Local-energy lower bounds in the ¹Pᵉ sector of charges −1, −1, +5/4 with masses 1, 1, 1

Particles 1, 2 and 3 have charges −1, −1, +5/4 and masses 1, 1, 1, and move in continuous space. The first two are identical, with spin ½. With ħ = 1,
H = p₁²/2 + p₂²/2 + p₃²/2 − 1.25/r₁ − 1.25/r₂ + 1/r₁₂,
where r₁ and r₂ are measured from particle 3 and p₃ = −p₁ − p₂.
The ¹Pᵉ sector has L = 1, even parity and symmetry in the positions of 1 and 2. It has no s orbitals, so its continuum starts at E∞ = −0.09765625, the 2p energy of the pair (1, 3), whose reduced mass is 0.5. Bound the bottom E₁ of its spectrum from below without knowing any higher level, with gaps relative to the binding energy B = E∞ − E₁.

Bounds and the final range are rounded outwards (lower ends down, upper ends up). Gaps come from the printed numbers.

Barta's inequality. Every function of the sector with L_z = 1 is A times a function of r₁, r₂, r₁₂, with wⱼ = xⱼ + iyⱼ and A = w₁z₂ − z₁w₂. Exchange symmetry forces a node on r₁ = r₂. Take φ = N exp(−S) with N = A(r₂² − r₁²), which needn't be normalizable. Writing ψ = φf gives ⟨H⟩ = ∫ |φ|² Σᵢ|∇ᵢf|²/(2mᵢ) + ⟨Hφ/φ⟩, so E₁ is at least the infimum of the local energy Hφ/φ = V + Σᵢ(ΔᵢS − |∇ᵢS|² + 2∇ᵢS·∇ᵢN/N)/(2mᵢ), as the kinetic energy annihilates N. The poles of the potential V cancel if S's slope in each distance is exactly that pair's reduced mass times its attraction, divided by 1 plus the order of N's zero where that pair meets, here 0.5 × 1.25/2 and −0.5 × 1/3. That gives S₀ ≈ 0.3125r₁ + 0.3125r₂ − (1/6)r₁₂ and, with θᵢ the angle at particle i,
Hφ/φ ≈ −0.2231 + 0.0521 cos θ₁ + 0.0521 cos θ₂ − 0.0977 cos θ₃ + (1.25 + 0.625 cos θ₃)/(r₁ + r₂),
whose last term is positive and vanishes far out. The rest is least on a straight line, since a stationary triangle would need all three cosines' coefficients to share a strict sign. With particle 1, 2 or 3 in the middle it is −0.3208, −0.3208 or −0.0212, so E₁ ≥ −0.321. Dropping the repulsion and p₃² gives −0.2822, which is better. From above, 142 Hylleraas terms give E₁ ≤ −0.1016363, which sets the scale B ≈ 0.003980.

Cubic corrections. Take S = S₀ + P/(ℓ² + r₁² + r₂²) with ℓ = 20, where the cubic P leaves those slopes unchanged wherever two particles meet. Hφ/φ is concave in P, so the best P solves a convex problem. Its terms were dropped one at a time, always the one least missed on a sample of triangles. The table admits them in the reverse order, and gives the best bound so far:
term added | E₁ ≥ | gap/B
(r₁³ + r₂³) | −0.251 | 38
(r₁ + r₂)(r₁r₂ − r₁₂²) | −0.1763 | 19
[r₁r₂(r₁ + r₂ − r₁₂) + r₁₂(r₁² + r₂²)/2] | −0.1643 | 16
r₁₂³ | −0.1414 | 10
r₁₂² | −0.1306 | 7.3
(r₁² + r₂²) | −0.1299 | 7.1
With all the terms, ℓ = 6 gives −0.1443, ℓ = 50 gives −0.1485 and ℓ = 100 gives −0.1707.

Certificates. Clearing denominators turns Hφ/φ − E into a polynomial of degree 12, and its Bernstein coefficients are checked to be nonnegative on boxes of size and shape that cover all triangles, however large. With P's coefficients rounded, which can cost a little,
P = −0.29(r₁³ + r₂³) proves E₁ ≥ −0.251;
P = −0.177(r₁³ + r₂³) − 0.105(r₁ + r₂)(r₁r₂ − r₁₂²) proves E₁ ≥ −0.1763;
P = 0.789r₁₂² − 0.243(r₁³ + r₂³) − 0.102r₁₂³ − 0.19(r₁ + r₂)(r₁r₂ − r₁₂²) + 0.178[r₁r₂(r₁ + r₂ − r₁₂) + r₁₂(r₁² + r₂²)/2] proves E₁ ≥ −0.1317. On a few triangles, the local energy of S₀ compares as follows with that for the last P, whose three parts use the unrounded slopes:
r₁, r₂, r₁₂ | Hφ/φ for S₀ | S's three slopes | V | terms linear in S | quadratic term | Hφ/φ
7, 14, 7 | −0.231 | 0.269, 0.151, −0.0794 | −0.125 | 0.162 | −0.152 | −0.115
7, 35, 28 | −0.276 | 0.305, 0.0483, 0.0251 | −0.179 | 0.197 | −0.104 | −0.086
7, 35, 42 | −0.006 | 0.353, 0.0950, −0.00741 | −0.1905 | 0.1946 | −0.0968 | −0.0927
14, 21, 28 | −0.086 | 0.255, 0.144, 0.00791 | −0.1131 | 0.0646 | −0.0792 | −0.1277
14, 70, 70 | −0.161 | 0.331, 0.0394, 0.0379 | −0.092857 | 0.097225 | −0.116580 | −0.112212
42, 56, 70 | −0.137 | 0.201, 0.0835, 0.0664 | −0.038 | 0.011 | −0.064 | −0.091

What holds the cubic bound down at ℓ = 20. The dual optimum (uncertified) is a distribution over the triangles where Hφ/φ is least, here with r₁ ≤ r₂. Each row merges nearby triangles and shows the heaviest:
weight | r₁, r₂, r₁₂
46% | 21.6, 57.9, 73.6
30% | infinitely large, as ≈ 0 : 1.00 : 1.00 (flat)
12% | 8.22, 8.22, ≈ 0 (flat)
10% | ≈ 0, 18.8, 18.8 (flat)
2% | infinitely large, as 1.00 : 1.00 : ≈ 0 (flat)
< 1% | all others

Higher degrees. Take S = S₀ + P/(ℓ² + r₁² + r₂²)ⁿ, with P of degree 2n + 1 and ℓ from a coarse scan:
n | coefficients | ℓ | E₁ ≥ | gap/B | seconds
1 | 6 | 20 | −0.1299 | 7.1 | 0.4
2 | 23 | 30 | −0.10355 | 0.48 | 2
3 | 55 | 30 | −0.101798 | 0.041 | 10
4 | 106 | 20 | −0.1016762 | 0.010 | 60
So −0.1016762 ≤ E₁ ≤ −0.1016363. The binding energy lies between 0.0039800 and 0.0040200.